Handy–Bessis bounds for the potential 1/r + 0.5r⁴ inside a hard wall at r = 4 (two dimensions, ℓ = 1)

A particle in two dimensions has H = p² + V(r) inside a hard wall at r = 4, with V = 1/r + 0.5r⁴ and ħ = 2m = 1. Its angular momentum is ℓ = 1. Bound the lowest level of this sector, E₀.

Bounds, including derived ones, are rounded outwards (lower ones down, upper ones up). Widths and widening factors come from the printed numbers.

The reduced radial function u obeys −u″ + Uu = Eu, with U = 0.75r⁻² + r⁻¹ + 0.5r⁴, and vanishes at the origin like r^(3/2). The lowest state has no node, so μₜ = ∫rᵗ Gu dr, with G = r^(3/2), are the moments of a positive measure. For a test function Gh, (H − E)Gh = GR with
  R = −h″ − 3r⁻¹h′ + (0.5r⁴ + r⁻¹ − E)h.
At E = E₀, ∫GRu dr = −σh(4), where σ = r^(3/2) |u′| at r = 4. Taking h = rᵗ gives
  0.5μₜ₊₄ − Eμₜ + μₜ₋₁ − t(t + 2)μₜ₋₂ + σ·4ᵗ = 0
With μ₀ = 1, in terms of E, μ₁, μ₋₁, μ₂, μ₃ and μ₄,
  σ = E − μ₋₁ − 0.5μ₄
  μ₅ = −2 − 8E + 2Eμ₁ + 14μ₋₁ + 4μ₄
  μ₆ = 16 − 32E − 2μ₁ + 32μ₋₁ + 2Eμ₂ + 16μ₄
  μ₇ = −128E + 30μ₁ + 128μ₋₁ − 2μ₂ + 2Eμ₃ + 64μ₄

Their Hankel matrix must be positive, also when weighted by 4r⁻¹ − 1. For instance,
  μ₃μ₅ − μ₄² = −2μ₃ − 8Eμ₃ + 2Eμ₁μ₃ + 4μ₃μ₄ + 14μ₃μ₋₁ − μ₄² ≥ 0
  μ₄μ₆ − μ₅² = −4 − 32E − 64E² + 8Eμ₁ + 32E²μ₁ + 32μ₄ + 32Eμ₄ + 56μ₋₁ + 224Eμ₋₁ − 4E²μ₁² − 2μ₁μ₄ − 16Eμ₁μ₄ − 56Eμ₁μ₋₁ + 2Eμ₂μ₄ − 80μ₄μ₋₁ − 196μ₋₁² ≥ 0
Where that fails, some h has R > 0 and is not negative at a wall, which the integral above forbids at E₀. At E = 4,
  h = r² − 5r + 6.5
  h′ = 2r − 5
  h″ = 2
  R = 0.5r⁶ − 2.5r⁵ + 3.25r⁴ − 4r² + 21r − 39 + 21.5r⁻¹
R is positive for 0 < r < 4, with minimum 0.36 at r ≈ 1.17. As h > 0 too, the local energy E + R/h exceeds E, and E₀ > 4 (Barta).
At E = 5.2,
  h = r⁶ − 9.7r⁵ + 34r⁴ − 47.6r³ + 16r² − 4.9r + 31.66
  h′ = 6r⁵ − 48.5r⁴ + 136r³ − 142.8r² + 32r − 4.9
  h″ = 30r⁴ − 194r³ + 408r² − 285.6r + 32
  R = 0.5r¹⁰ − 4.85r⁹ + 17r⁸ − 23.8r⁷ + 2.8r⁶ + 48.99r⁵ − 218.67r⁴ + 621.02r³ − 946.8r² + 755.48r − 297.532 + 46.36r⁻¹
R is positive for 0 < r < 4, with minimum 0.12 at r ≈ 2.02. Also h > 0, so E₀ > 5.2.
At E = 5.7,
  h = r⁴ − 7.2r³ + 17r² − 11.8r − 3.14
  h′ = 4r³ − 21.6r² + 34r − 11.8
  h″ = 12r² − 43.2r + 34
  R = 0.5r⁸ − 3.6r⁷ + 8.5r⁶ − 5.9r⁵ − 7.27r⁴ + 42.04r³ − 128.1r² + 192.26r − 129.902 + 32.26r⁻¹
R is positive for 0 < r < 4, with minimum 0.061 at r ≈ 1.64. Here h(4) = 16.86, and h changes sign at r ≈ 2.26. Kept only where h < 0, so that hR < 0, the test function is a trial state of energy below E, so E₀ < 5.7.
At E = 5.3,
  h = r⁸ − 12.6r⁷ + 62r⁶ − 147r⁵ + 172r⁴ − 131.3r³ + 164.7r² − 69.4r − 140.8
  h′ = 8r⁷ − 88.2r⁶ + 372r⁵ − 735r⁴ + 688r³ − 393.9r² + 329.4r − 69.4
  h″ = 56r⁶ − 529.2r⁵ + 1860r⁴ − 2940r³ + 2064r² − 787.8r + 329.4
  R = 0.5r¹² − 6.3r¹¹ + 31r¹⁰ − 73.5r⁹ + 80.7r⁸ + 2.13r⁷ − 338.85r⁶ + 1600.2r⁵ − 4105r⁴ + 6012.89r³ − 5132.21r² + 2502.02r − 640.76 + 67.4r⁻¹
R is positive for 0 < r < 4, with minimum 0.012 at r ≈ 1.59. Here h(4) = 367.2, and h changes sign at r ≈ 2.64, so E₀ < 5.3.
The table has the best bounds found as more moments are used, each with an exactly checked h. Diagonalization guides the search for E. The interval's width is relative to the first excitation energy in this sector, E₁ − E₀ ≈ 6.71.

moments up to | matrix size | E₀ | width | seconds
r⁴ | 3 | ≥ 1.4 | — | 0.02
r⁶ | 4 | ≥ 4.3 | — | 0.03
r⁸ | 5 | [4.79, 5.61] | 0.12 | 0.04
r¹⁰ | 6 | [5.22, 5.43] | 0.031 | 0.05
r¹² | 7 | [5.255, 5.297] | 0.0063 | 0.06
r¹⁴ | 8 | [5.2793, 5.289] | 0.0014 | 0.07
r¹⁶ | 9 | [5.2815, 5.2833] | 2.7×10⁻⁴ | 0.1
r²⁰ | 11 | [5.282494, 5.282558] | 9.5×10⁻⁶ | 0.1
r²⁴ | 13 | [5.2825230, 5.2825247] | 2.5×10⁻⁷ | 0.2

With moments up to r¹⁰: leaving out the matrix weighted by 4r⁻¹ − 1 widens the interval to [2.7, 9.9], by a factor of 34. Leaving out the sign of σ widens the interval to [4.92, 5.43], by a factor of 2.4.

Let E* be the lowest level for ℓ = 2. With test functions r^(5/2) h, and now μₜ = ∫rᵗ r^(5/2) u dr and σ = r^(5/2) |u′| at r = 4,
  R = −h″ − 5r⁻¹h′ + (0.5r⁴ + r⁻¹ − E)h
  0.5μₜ₊₄ − Eμₜ + μₜ₋₁ − t(t + 4)μₜ₋₂ + σ·4ᵗ = 0
  σ = E − μ₋₁ − 0.5μ₄
  μ₅ = −2 − 8E + 2Eμ₁ + 18μ₋₁ + 4μ₄
  μ₆ = 24 − 32E − 2μ₁ + 32μ₋₁ + 2Eμ₂ + 16μ₄
At E = 7.6,
  h = r⁶ − 8r⁵ + 15r⁴ + 28r³ − 100r² + 11r + 112.4
  h′ = 6r⁵ − 40r⁴ + 60r³ + 84r² − 200r + 11
  h″ = 30r⁴ − 160r³ + 180r² + 168r − 200
  R = 0.5r¹⁰ − 4r⁹ + 7.5r⁸ + 14r⁷ − 57.6r⁶ + 67.3r⁵ − 125.8r⁴ + 162.2r³ + 308r² − 771.6r + 356.76 + 57.4r⁻¹
R is positive for 0 < r < 4, with minimum 0.63 at r ≈ 2.21. Also h > 0, so E* > 7.6.
At E = 8.2,
  h = r⁶ − 300r⁵ + 3400r⁴ − 14400r³ + 26500r² − 16650r − 2740
  h′ = 6r⁵ − 1500r⁴ + 13600r³ − 43200r² + 53000r − 16650
  h″ = 30r⁴ − 6000r³ + 40800r² − 86400r + 53000
  R = 0.5r¹⁰ − 150r⁹ + 1700r⁸ − 7200r⁷ + 13241.8r⁶ − 5864r⁵ − 29610r⁴ + 134980r³ − 340500r² + 465430r − 312182 + 80510r⁻¹
R is positive for 0 < r < 4, with minimum 12 at r ≈ 1.78. Here h(4) = 356, and h changes sign at r ≈ 2.45, so E* < 8.2.
Moments up to r²⁴ put E* in [7.8928338, 7.8928354], and E* − E₀ in [2.6103091, 2.6103124].